From density inequalities to an energy bound: U¹²⁺

The uranium ion U¹²⁺ has 80 electrons and a fixed nucleus, with H = Σᵢ(−½∇ᵢ² − 92/rᵢ) + W (continuum, nonrelativistic, atomic units), where W sums 1/rᵢⱼ over 3160 pairs. A state with density ρ has kinetic energy T ≥ K∫ρ^(5/3) with K = 2.235 (Lieb–Thirring, with Frank, Hundertmark, Jex and Nam's constant), and ⟨W⟩ ≥ D(ρ) − C∫ρ^(4/3) with C = 1.68 (Lieb–Oxford), where D is the Hartree energy. Use them to bound U¹²⁺'s lowest energy E.

Bounds are rounded outwards (lower ones down, upper ones up). Gaps and percentages come from the printed numbers.

The Hartree–Fock determinant [Xe] 4f¹⁴ 5d¹⁰ 6s² ¹S gives E ≤ −25629. It has T = 25630 against K∫ρ^(5/3) = 19074, and a repulsion 425 below its Hartree energy against the allowance C∫ρ^(4/3) = 931 (ρ spherically averaged). So Lieb–Thirring gives away 6556, or 26% of T, and Lieb–Oxford 506.

Without W, Lieb–Thirring gives E ≥ −1.471 × 92² × 80^(1/3) ≥ −53648, where the exact shells give −92²(2/2 + 8/8 + 18/18 + 32/32 + 20/50) ≥ −37242. To keep W, use D(ρ) ≥ ∫Vρ − D(σ), which drops D(ρ − σ) ≥ 0. Here σ is a sum of Gaussians of charges q and radii a, with the potential V = Σq erf(r/a)/r. Then E ≥ 80μ − D(σ) + ∫min[Kρ^(5/3) − Cρ^(4/3) − (92/r − V + μ)ρ], minimized over ρ at each point. With (q, a) = (1.8, 0.0087), (9.6, 0.042), (28, 0.13), (40.3, 0.4) and μ = −11, E ≥ −38922. That is still 1680 below the bare shells.

Instead, apply Lieb–Thirring only to a share ε of T, just to tame the concave term, and keep the rest exact. As f(ρ) = εKρ^(5/3) − Cρ^(4/3) ≥ −C²ρ/(4εK), that costs about εT + 80C²/(4εK) = 25630ε + 25.3/ε, which suggests ε ≈ 0.031. The full bound is best at ε = 0.031, which leaves 80 electrons in h = −0.4845∇² − 92/r + V − C²/(0.124K), a shift of about 10.2. Then (q, a) = (1.2, 0.0092), (5, 0.036), (15, 0.097), (34.3, 0.27), (24.2, 0.7) gives D(σ) ≤ 9521.10 (the unrounded sum of self-energies near 62.4, 277, 925, 1738, 334 and cross terms near 182, 208, 172, 46.8, 818, 710, 195, 2024, 580, 1248) and, per electron, the lower bounds 1s² −3793.58, 2s² −666.29, 2p⁶ −644.04, 3s² −178.52, 3p⁶ −167.84, 3d¹⁰ −147.94, 4s² −56.20, 4p⁶ −51.36, 4d¹⁰ −42.40, 4f¹⁴ −30.13, 5s² −24.65, 5p⁶ −22.80, 5d¹⁰ −19.59, 6s² −16.66, so E ≥ −17309.16 − 9521.10 ≥ −26831.

A better line under f is a tangent to its convex envelope g, taken at the local value of σ: f(ρ) ≥ g(σ) + g′(σ)(ρ − σ). For ε = 0.045, g = f above ρ = (C/(2εK))³ = 583, where the determinant has about 21 electrons. Now h = −0.4775∇² − 92/r + V + g′(σ), with (q, a) = (0.16, 0.0048), (1.2, 0.011), (5.2, 0.038), (14.5, 0.099), (33.3, 0.26), (25.5, 0.68). The tables give its terms at a few radii (adding V's parts as rounded), and then its filled levels beside the unscreened ones.

r | σ | V | g′(σ)
0.01 | 93100 | 16 + 96 + 151 + 165 + 144 + 42 = 614 | 243
0.03 | 12000 | 5 + 40 + 128 + 160 + 144 + 42 = 519 | 36.6
0.1 | 1290 | 2 + 12 + 52 + 123 + 138 + 42 = 369 | −4.52
0.3 | 102 | 0.5 + 4.0 + 17.3 + 48.3 + 99.6 + 39.7 = 209.4 | −7.02
1 | 1.68 | 0.2 + 1.2 + 5.2 + 14.5 + 33.3 + 24.5 = 78.9 | −7.02
3 | under 0.001 | 0.05 + 0.40 + 1.73 + 4.83 + 11.10 + 8.50 = 26.61 | −7.02

subshell | electrons | −92²/(1.91n²) | determinant's orbital energy | level ≥
1s | 2 | −4431 | −3724 | −3650.97
2s | 2 | −1108 | −658 | −647.64
2p | 6 | −1108 | −636 | −628.33
3s | 2 | −492 | −173 | −172.68
3p | 6 | −492 | −163 | −163.10
3d | 10 | −492 | −143 | −145.01
4s | 2 | −277 | −50.2 | −52.41
4p | 6 | −277 | −45.2 | −47.88
4d | 10 | −277 | −36.0 | −39.30
4f | 14 | −277 | −23.1 | −27.23
5s | 2 | −177 | −16.5 | −21.22
5p | 6 | −177 | −14.5 | −19.45
5d | 10 | −177 | −10.8 | −16.33
6s | 2 | −123 | −6.96 | −13.39

With D(σ) ≤ 9613.71 (the unrounded sum of self-energies near 2.13, 52.2, 284, 847, 1701, 381 and cross terms near 18.1, 24.5, 26.4, 23.1, 6.77, 178, 197, 173, 50.8, 802, 744, 220, 1958, 607, 1316) and ∫[σg′(σ) − g(σ)] ≤ 329.70, E ≥ −16656.80 − 9613.71 − 329.70 ≥ −26601. Other shares, with σ refitted, give:

ε | constant shift: E ≥ | tangent: E ≥ | gain
0.01 | −27990 | −27984 | 6
0.02 | −26987 | −26926 | 61
0.09 | −27983 | −26797 | 1186
0.2 | −31638 | −27578 | 4060

Evaluating each step in the determinant splits the gap (uncertified):

step | constant, ε = 0.031 | tangent, ε = 0.045
Lieb–Oxford | 506 | 506
Lieb–Thirring on εT | 203 | 295
replacing f by a line | 475 | 158
D(ρ − σ) | 1 | 2
the rest (orbital relaxation, mesh and rounding) | 17 | 11

The pointwise, constant and tangent bounds miss the determinant by 52%, 4.7% and 3.8% of its energy. In the last, Lieb–Oxford causes 52% of the gap. The bound −26601 closes 92% of the bare shells' gap. Onsager's smearing, which needs no share of T, gives the best bound, E ≥ −26041. The pointwise, constant and tangent bounds took 0.4, 1 and 6 seconds, but the constant one started from the σ of Onsager's bound, which took 6.